Weighted clusters for the SU(4) Heisenberg model on the bilayer kagome lattice, J = (1, 0.3)

SU(4) spins, each with four colours, sit on the infinite bilayer kagome lattice. Its 2D cell has six sites (A1 to A6), and A2(0,1) is A2 shifted by (0,1) cells. Each cell's 15 bonds form two symmetry classes:
class 1, J₁ = 1: A1–A2, A1–A2(0,1), A1–A3, A1–A3(−1,1), A2–A3, A2–A3(−1,0), A4–A5, A4–A5(−1,1), A4–A6, A4–A6(0,1), A5–A6, A5–A6(1,0) (in a layer, making separate nets)
class 2, J₂ = 0.3: A1–A4, A2–A6, A3–A5 (rungs, making dimers)
H = Σ J Pᵢⱼ counts each bond once. Pᵢⱼ swaps two sites' colours. Bound the ground-state energy per site, e.

Bounds are rounded outwards (lower ones down, upper ones up), and a tiny safety margin can shift even round values. Unless stated otherwise, gaps and percentages come from the printed numbers.

Let p₁, p₂ be the means of ⟨P⟩ over each class. Then e = 2p₁ + 0.15 p₂. The contents of Young diagrams with at most four rows show 4p₁ ≥ −3 on a four-arm star (A1, A2, A3, A2(0,1), A3(−1,1)) and 4p₁ + p₂ ≥ −3 on a five-arm star (A1, A2, A3, A4, A2(0,1), A3(−1,1)). Multiplying by 0.35 and 0.15 and summing gives e ≥ −1.5000.

Any state bounds e from above. These repeat a unit along the given cell vectors, perhaps with commuting or disjoint gates on top, so that interval arithmetic can evaluate them on the infinite lattice.
optimized unit | repeated by | e ≤
six unentangled spins | (1,0) (0,1) | 10⁻⁶
three 8-site clusters | (2,−4) (1,0) | −0.7906
three 8-site clusters joined by eight 2-site gates | (2,−4) (1,0) | −0.8161

For Anderson's cluster bound, spread one cell's total couplings, 12 for p₁ and 0.9 for p₂, over the matching terms in a cluster, to make an operator W. Averaged over its symmetry copies, ⟨W⟩ = 6e in the ground state, so e ≥ λ/6 for its lowest eigenvalue λ. The weights can be tuned, and other terms added with weights that cancel over equivalent places, since neither changes that average. These are five of 29 clusters tried with tuned weights, each the best trade-off of bound and simplicity in its size range, except III, picked as a weaker contrast:
I, A1 with four of its five neighbours: A1, A2, A3, A2(0,1), A4
II, A1 with its five neighbours: A1, A4, A2, A3, A2(0,1), A3(−1,1)
III, a class-1 triangle with three of its nine neighbours: A1, A2, A3, A4, A5, A6
IV, a class-1 bond with five of its seven neighbours and one further site: A1, A2, A3, A5, A3(−1,0), A3(−1,1), A1(0,−1), A2(0,1)
V, a class-1 triangle with seven of its nine neighbours: A1, A2, A3, A6, A4, A5, A1(0,−1), A3(−1,0), A1(1,−1), A3(−1,1)

The table has certified lower bounds on e, with the number of free weights in brackets. The gap is from a row's best bound to the best trial state's energy, relative to 1.3536, that state's depth below the infinite-temperature energy 0.5375.
cluster | sites | bonds by class | equal weights | tuned weights | added pair terms | added three-site terms | gap | seconds
I | 5 | 4+1 | −1.9734 | −1.9696 (3) | −1.9690 (5) | −1.9690 (7) | 85% | 0.2
II | 6 | 6+1 | −1.6501 | −1.4789 (1) | none free | none free | 49% | 0.3
III | 6 | 6+3 | −1.9864 | none free | none free | none free | 86% | <0.1
IV | 8 | 9+1 | −1.6186 | −1.3788 (4) | −1.3749 (6) | −1.3655 (12) | 41% | 0.8
V | 10 | 11+3 | −1.6053 | −1.3431 (7) | −1.3382 (15) | not run | 39% | 10
On V, tuned weights close 33% of the gap from −1.6053 and added pair terms 0.62%. The 5 sites of I beat the 6 of III by 0.0174.

Number the sites of V from 1 to 10. Each row's terms share its weight evenly.
for | terms | equal weight | mean in a ground state of that W | tuned weight
p₁ | 1–2, 2–3 | 24/11 | −0.290 | 5.096
p₁ | 1–3 | 12/11 | −0.988 | 0.481
p₁ | 1–10, 3–9 | 24/11 | −0.823 | 2.452
p₁ | 2–7, 2–8 | 24/11 | −0.865 | 4.012
p₁ | 4–5, 4–6 | 24/11 | −0.992 | 0.031
p₁ | 5–6 | 12/11 | −0.991 | 0.006
p₁ | 7–8 | 12/11 | −1.000 | −0.078
p₂ | 1–5, 3–6 | 0.6 | 0.149 | 0.142
p₂ | 2–4 | 0.3 | 0.030 | 0.758
Equal weights let p₁ be −1.000 on 7–8 but −0.290 on the equivalent 1–2. Tuning gives these two terms the weights −0.078 and 2.5, and both means become −0.669 in a mixture of the tuned W's lowest states. For the Young diagrams [5,2,2,1], [3,3,2,2], [4,2,2,2], [4,3,2,1], [5,3,1,1], W's lowest levels are −8.0588, −8.0585, −8.0583, −8.0559, −8.0377, and no other sector goes below the least of them. With these rounded weights, interval Cholesky factorization proves W ≥ −8.0588, so e ≥ −1.3432. The table's −1.3431 comes from a separate certificate, with the weights tuned to seven decimals.

That optimum still tells apart operators that the lattice makes equivalent. Added terms equalize the sets (a), (b) and (c) in turn, each the best of up to four tried, using six of the eight further free weights.
set | added terms | mean just before its turn | weight
(a) | P on 1–4, 3–4 | 0.322 | 0.04
(a) | P on 1–6, 3–5 | 0.218 | −0.02
(a) | P on 2–5, 2–6 | 0.374 | 0.04
(a) | P on 4–7, 4–8 | 0.046 | 0
(a) | P on 5–10, 6–9 | −0.244 | −0.06
(b) | P on 1–8, 3–7 | 0.042 | −0.31
(b) | P on 2–9, 2–10 | 0.102 | 0.31
(c) | P on 1–7, 3–8 | 0.007 | −0.16
(c) | P on 1–9, 3–10 | 0.031 | 0.16
The nine earlier weights are now 5.08, 0.35, 2.06, 4.66, 0.03, 0.01, −0.19, 0.18, 0.72. With this rounding, W ≥ −8.0329, so e ≥ −1.3389, a gain of 0.0043. With unrounded weights, the three steps bring 71%, 22% and 7% of the gain. The table's −1.3382 comes from a separate certificate, with all 15 free weights tuned to seven decimals.

The best lower bound is the table's entry for V with added pair terms, whose certificate isn't printed. So −1.3382 ≤ e ≤ −0.8161, which is 0.8161 to 1.3382 below the unentangled state's 0.
uncertified mean | optimum of cluster V | best trial state | difference × coefficient in e
p₁ | −0.6724 | −0.4194 | 0.5060
p₂ | 0.0442 | 0.1517 | 0.0161
The last column adds up to 0.5221, which is cluster V's gap.

Retuning cluster IV, without added terms, at other values of J₂ gives these bounds, beside its uncertified means:
J₂ | e ≥ | p₁ | p₂
−0.3 | −1.4390 | −0.66 | 0.86
−0.1 | −1.3563 | −0.66 | 0.79
0.1 | −1.3306 | −0.66 | −0.35
0.5 | −1.4458 | −0.63 | −0.74
0.7 | −1.5242 | −0.62 | −0.82
1.1 | −1.7003 | −0.59 | −0.95